First hole band in a continuum model of twisted bilayer WSe₂ at 2°, with a 5 meV bias

Take a moiré period of 9.5 nm and a mass of 0.43 mₑ, rounded so that a wave p = (h, j), in reciprocal vectors 60° apart, costs 52|p|² = 52(h² + hj + j²) meV. Summing over g = (1, 0), (−1, 1), (0, −1), and with illustrative couplings, one valley's holes see −22 Σ cos(g·r + 90°) + 2.5 in layer 1 and −22 Σ cos(g·r − 90°) − 2.5 in layer 2. Tunnelling out of layer 2 multiplies by −9 Σ exp(iq·r), over q = (−1/3, −1/3), (2/3, −1/3), (−1/3, 2/3). Bloch vector k has p = k + G + K in layer 1 and k + G − K in layer 2, with K = (1/3, 1/3). G is any reciprocal vector. With bands E₁(k) ≤ E₂(k) ≤ …, bound the first one's width W and the gap Δ = min E₂ − max E₁, and test whether the band is topological.

Bounds not marked as approximate are rounded outwards (lower ones down, upper ones up), scaled squared distances up and margins down. Percentages and bounds on W and Δ come from the printed numbers.

The potential is at least −59.7 and the tunnelling at most 27 in norm, so H ≥ 52|p|² − 86.7. Using that on the waves beyond a cutoff, in the Schur complement, gives a lower matrix to set against Ritz's. At Γ and ±K, combine each wave with its turns by 120°, which takes (1, 0) to (−1, 1), and by 240°, weighted by 1, ωᵐ and ω²ᵐ, with ω = exp(2πi/3). H conserves this rotation index m, and the waves with |p|² ≤ 1/3 give these small matrices:

k | m | layer: diagonal entry | size of coupling | lowest level ≤ | with more waves
Γ | 0 | 1: 52/3 + 2.5 − 22 cos 90° = 119/6; 2: 52/3 − 2.5 − 22 cos 90° = 89/6 | 18 | −0.83 | [−3.41, −3.40]
Γ | 1 | 1: 52/3 + 2.5 − 22 cos 210° ≈ 38.89; 2: 52/3 − 2.5 − 22 cos 210° ≈ 33.89 | 9 | 27.05 | [11.83, 11.84]
Γ | 2 | 1: 52/3 + 2.5 − 22 cos 330° ≈ 0.781; 2: 52/3 − 2.5 − 22 cos 330° ≈ −4.219 | 9 | −11.05 | [−14.80, −14.79]
K | 0 | 1: 52/3 + 2.5 − 22 cos 90° = 119/6; 2: −2.5 | 9√3 | −10.50 | [−19.93, −19.92]
K | 1 | 1: 52/3 + 2.5 − 22 cos 330° ≈ 0.781 | – | 0.79 | [−8.15, −8.14]
K | 2 | 1: 52/3 + 2.5 − 22 cos 210° ≈ 38.89 | – | 38.89 | [18.71, 18.72]
−K | 0 | 1: 2.5; 2: 52/3 − 2.5 − 22 cos 90° = 89/6 | 9√3 | −8.09 | [−16.31, −16.30]
−K | 1 | 2: 52/3 − 2.5 − 22 cos 330° ≈ −4.219 | – | −4.21 | [−12.95, −12.94]
−K | 2 | 2: 52/3 − 2.5 − 22 cos 210° ≈ 33.89 | – | 33.89 | [16.39, 16.40]

In the whole zone |k| ≤ 1/√3, and one lower matrix serves for all levels below −4 if the omitted waves lie higher:

waves | omitted waves at least | upper − lower for E₁ and E₂ at the corners
24 | 52(√(13/3) − 1/√3)² − 86.7 ≈ 31 | up to about 3.3
42 | 52(√(19/3) − 1/√3)² − 86.7 ≈ 109 | up to about 0.094
72 | 52(√(31/3) − 1/√3)² − 86.7 ≈ 275 | up to about 0.00070

The rotations and a mirror with complex conjugation leave 1/6 of the zone, a triangle with corners Γ = (0, 0), K′ = (2/3, −1/3) and K = (1/3, 1/3) (K′ is equivalent to −K). Cut it into cells, and let μ ≤ E₁ be the lower matrix's least eigenvalue. For any point c, μ − 52|k − c|² is concave in k, so its least value at the corners bounds the whole cell. With rounded entries, four triangles give E₁ ≥ −21.72:

corners | μ there | c | 52 × squared distance to c | least difference
Γ, (1/3, −1/6), (1/6, 1/6) | −14.80, −16.28, −17.76 | (0.22, 0.06) | 3.40, 2.01, 0.45 | −18.29
(1/6, 1/6), (1/3, −1/6), K | −17.76, −16.28, −19.93 | (0.33, 0.15) | 1.27, 5.17, 1.79 | −21.72
(1/3, −1/6), (1/2, 0), K | −16.28, −18.06, −19.93 | (0.33, 0.15) | 5.17, 1.35, 1.79 | −21.72
(1/3, −1/6), K′, (1/2, 0) | −16.28, −16.31, −18.06 | (0.5, −0.1) | 2.26, 2.26, 0.52 | −18.58

From above, freeze each cell's lowest state at its centre. Its energy is convex in k, so the corners prove E₁ ≤ −12.17:

corners | frozen state's energy there
Γ, (1/3, −1/6), (1/6, 1/6) | −12.71, −14.65, −15.80
(1/6, 1/6), (1/3, −1/6), K | −17.44, −12.17, −17.90
(1/3, −1/6), (1/2, 0), K | −12.40, −17.77, −17.67
(1/3, −1/6), K′, (1/2, 0) | −14.99, −14.56, −16.17

E₂ is bounded from below like E₁, after adding to the lower matrix a large multiple of the projector on the centre's lowest state, which has rank one. Conversely, E₁ ≤ −19.92745 at K, E₁ ≥ −14.79719 at Γ and E₂ ≤ −12.94130 at −K, so Δ ≤ 1.85589 and W ≥ 5.13026. The slack is the distance to that, as a share of it. Now bisect the worst cell repeatedly, each half keeping its parent's bound if that is better. Here the corner values and distances aren't rounded.

triangles, at most | min E₁ ≥ | max E₁ ≤ | min E₂ ≥ | W ≤ | slack | time
4 | −21.61 | −12.17 | −14.02 | 9.44 | 84% | 0.2 s
16 | −19.94 | −14.68 | −12.96 | 5.26 | 2.5% | 0.9 s
64 | −19.92765 | −14.79714 | −12.94147 | 5.13051 | 0.0049% | 4.2 s

So 5.13026 ≤ W ≤ 5.13051 and 1.85567 ≤ Δ ≤ 1.85589 meV. The band is isolated, with Δ/W ≥ 0.36, and has m = 2, 0 and 0 at Γ, K and −K. Up to sign, their sum is the Chern number modulo 3, so it isn't zero.

As the phase varies from its 90°, these are the lowest state's m and the least margin by which it lies below the next:

phase | Γ | K | −K
10° | 0, by 41 | 0, by 43 | 0, by 43
40° | 0, by 28 | 0, by 38 | 0, by 33
70° | 0, by 4.7 | 0, by 19 | 0, by 12
100° | 2, by 8.8 | 0, by 10 | 0, by 1.2
130° | 2, by 8.8 | 0, by 8.9 | 1, by 0.35
160° | 2, by 10 | 0, by 11 | 0, by 2.6

So bands 1 and 2 touch at Γ between 70 and 100°, and at −K between 100 and 130°, and at −K between 130 and 160°.